Weighted clusters for the spin-1 bilinear-biquadratic model on a 1/6-depleted square lattice, J = (−1, −0.4, −0.3), b = 1.5

Spins 1 sit on an infinite square lattice with 1/6 of its sites removed. Its 2D cell has five sites (A1, A2, B1, B2, C), and B1(1,0) is B1 shifted by (1,0) cells. Each cell's eight bonds form three symmetry classes:
class 1, J₁ = −1: A1–B1, A1–B1(1,0), A2–B2, A2–B2(−1,0) (making chains)
class 2, J₂ = −0.4: A1–B2, A2–B1 (making dimers)
class 3, J₃ = −0.3: A1–C(0,−1), A2–C (making three-site paths)
H = Σ J [Sᵢ·Sⱼ + b (Sᵢ·Sⱼ)²] counts each bond once, with b = 1.5 and ħ = 1. Bound the ground-state energy per site, e.

Bounds are rounded outwards (lower ones down, upper ones up), and a tiny safety margin can shift even round values. Unless stated otherwise, gaps and percentages come from the printed numbers.

Let c₁, c₂, c₃ be the means of ⟨S·S⟩ over each class and q₁, q₂, q₃ those of ⟨(S·S)²⟩ over each class. Then e = −0.8 c₁ − 0.16 c₂ − 0.12 c₃ − 1.2 q₁ − 0.24 q₂ − 0.18 q₃. One bond has S·S = −2, −1, 1 at total spin 0, 1, 2, with levels −4, −0.5, −2.5 in class 1; −1.6, −0.2, −1 in class 2; −1.2, −0.15, −0.75 in class 3. Term by term, e ≥ −(4/5) × 4 − (2/5) × 1.6 − (2/5) × 1.2 = −4.3200.

Any state bounds e from above. These repeat a unit along the given cell vectors, perhaps with commuting or disjoint gates on top, so that interval arithmetic can evaluate them on the infinite lattice.
optimized unit | repeated by | e ≤
five unentangled spins | (1,0) (0,1) | −3.24 + 10⁻⁶
two 10-site clusters | (3,1) (1,−1) | −3.3331
one 10-site cluster joined by two 3-site gates | (2,0) (1,1) | −3.3539

For Anderson's cluster bound, spread one cell's total couplings, −4 for c₁, −0.8 for c₂, −0.6 for c₃, −6 for q₁, −1.2 for q₂ and −0.9 for q₃, over the matching terms in a cluster, to make an operator W. Averaged over its symmetry copies, ⟨W⟩ = 5e in the ground state, so e ≥ λ/5 for its lowest eigenvalue λ. The weights can be tuned, and other terms added with weights that cancel over equivalent places, since neither changes that average. These are five of 34 clusters tried with tuned weights, each the best trade-off of bound and simplicity in its size range, except IV, picked as a weaker contrast:
I, A1 with its four neighbours: A1, B2, C(0,−1), B1, B1(1,0)
II, a class-1 bond with four of its five neighbours: A1, B1, B2, C(0,−1), A1(−1,0), B1(1,0)
III, A1 with its four neighbours and three further sites: A1, B2, C(0,−1), A2(0,−1), B1, B1(1,0), A1(1,0), A1(−1,0)
IV, a class-3 bond with two of its four neighbours and four further sites: A1, C(0,−1), A2(0,−1), B2, A2, A2(1,0), B2(0,−1), B2(−1,−1)
V, B1 with its three neighbours and six further sites: B1, A2, A1, A1(−1,0), B2, B2(−1,0), C(0,−1), C(−1,−1), B1(1,0), B1(−1,0)

The table has certified lower bounds on e, with the number of free weights in brackets. The gap is from a row's best bound to the best trial state's energy, relative to 1.1939, that state's depth below the infinite-temperature energy −2.16.
cluster | sites | bonds by class | equal weights | tuned weights | added pair terms | added four-site terms | gap | seconds
I | 5 | 2+1+1 | −3.5230 | none free | none free | none free | 14% | <0.1
II | 6 | 3+1+1 | −3.5560 | −3.4954 (4) | −3.4917 (8) | −3.4917 (14) | 12% | 0.3
III | 8 | 4+1+2 | −3.5999 | −3.4590 (4) | none free | none free | 8.8% | 0.9
IV | 8 | 4+1+2 | −3.5614 | −3.5546 (4) | none free | none free | 17% | 0.8
V | 10 | 6+3+2 | −3.4665 | −3.4309 (6) | −3.4218 (14) | not run | 5.7% | 26
On V, tuned weights close 32% of the gap from −3.4665 and added pair terms 8.1%. The 6 sites of II beat the 8 of IV by 0.0629.

Number the sites of V from 1 to 10. Each row's terms share its weight evenly.
for | terms | equal weight | mean in a ground state of that W | tuned weight
c₁ | 1–3, 1–4 | −4/3 | −0.419 | −3.9
c₁ | 2–5, 2–6 | −4/3 | −0.782 | 0.1
c₁ | 3–9, 4–10 | −4/3 | −0.846 | −0.2
c₂ | 1–2 | −4/15 | −0.131 | −1
c₂ | 3–5, 4–6 | −8/15 | −0.164 | 0.2
c₃ | 3–7, 4–8 | −0.6 | −0.303 | −0.6
q₁ | 1–3, 1–4 | −2 | 2.356 | −5.1
q₁ | 2–5, 2–6 | −2 | 2.752 | −0.1
q₁ | 3–9, 4–10 | −2 | 2.840 | −0.8
q₂ | 1–2 | −0.4 | 1.998 | −1.2
q₂ | 3–5, 4–6 | −0.8 | 2.042 | 0
q₃ | 3–7, 4–8 | −0.9 | 2.263 | −0.9
Equal weights let q₁ be 2.356 on 1–3 but 2.840 on the equivalent 3–9. Tuning gives these two terms the weights −2.6 and −0.40, and both means become 2.543 in a mixture of the tuned W's lowest states. For total Sᶻ = 0, 1, 2, 3, 4, W's lowest levels are −17.1558, −17.1374, −17.1374, −16.9866, −16.9866, and no other sector goes below the least of them. With these rounded weights, interval Cholesky factorization proves W ≥ −17.1559, so e ≥ −3.4312. The table's −3.4309 comes from a separate certificate, with the weights tuned to seven decimals.

That optimum still tells apart operators that the lattice makes equivalent. Added terms equalize the sets (a), (b) and (c) in turn, each the best of up to four tried, using three of the eight further free weights.
set | added terms | mean just before its turn | weight
(a) | (S·S)² on 1–7, 1–8 | 2.038 | −0.84
(a) | (S·S)² on 7–9, 8–10 | 2.356 | 0.84
(b) | (S·S)² on 2–9, 2–10 | 2.098 | 0.06
(b) | (S·S)² on 3–6, 4–5 | 1.964 | −0.06
(c) | S·S on 1–7, 1–8 | −0.146 | −0.68
(c) | S·S on 7–9, 8–10 | −0.107 | 0.68
The twelve earlier weights are now −2.61, 0.05, −1.44, −1.24, 0.44, −0.6, −3.96, −0.15, −1.89, −1.41, 0.21, −0.9. With this rounding, W ≥ −17.1129, so e ≥ −3.4226, a gain of 0.0086. With unrounded weights, the three steps bring 43.6%, 14.6% and 41.8% of the gain. The table's −3.4218 comes from a separate certificate, with all 14 free weights tuned to seven decimals.

The best lower bound is the table's entry for V with added pair terms, whose certificate isn't printed. So −3.4218 ≤ e ≤ −3.3539, which is 0.1139 to 0.1818 below the unentangled state's −3.24. Diagonalizing 10 sites with periods (2,0) (1,1) gives an uncertified −3.4305, which the lower bound rules out for the infinite lattice.
uncertified mean | optimum of cluster V | best trial state | difference × coefficient in e
c₁ | −0.5359 | −0.4704 | −0.0524
c₂ | −0.1690 | −0.1325 | −0.0058
c₃ | −0.2495 | −0.1594 | −0.0108
q₁ | 2.5051 | 2.4178 | 0.1048
q₂ | 2.1014 | 2.0469 | 0.0131
q₃ | 2.2050 | 2.1001 | 0.0189
The last column adds up to 0.0678, which differs from cluster V's gap of 0.0679 owing to rounding.

Retuning cluster III, without added terms, at other values of b gives these bounds, beside some of its uncertified means:
b | e ≥ | q₁ | q₂ | q₃
0 | −1.0801 | 1.00 | 1.00 | 1.00
0.5 | −1.6201 | 1.00 | 1.00 | 1.00
1 | −2.1601 | 1.79 | 1.79 | 1.79
2 | −4.8157 | 2.65 | 2.26 | 2.13
2.5 | −6.1918 | 2.70 | 2.23 | 2.07
3.5 | −8.9680 | 2.75 | 2.18 | 2.01
Used as a trial state at another b, the original ground state has energy e + (−0.8 q₁ − 0.16 q₂ − 0.12 q₃)(b − 1.5), which can't be below that row's bound. Since e ≤ −3.3539, b = 3.5 gives 0.8 q₁ + 0.16 q₂ + 0.12 q₃ ≤ (−8.9680 + 3.3539)/(−2) ≤ 2.808 and b = 1 gives 0.8 q₁ + 0.16 q₂ + 0.12 q₃ ≥ (−2.1601 + 3.3539)/0.5 ≥ 2.387.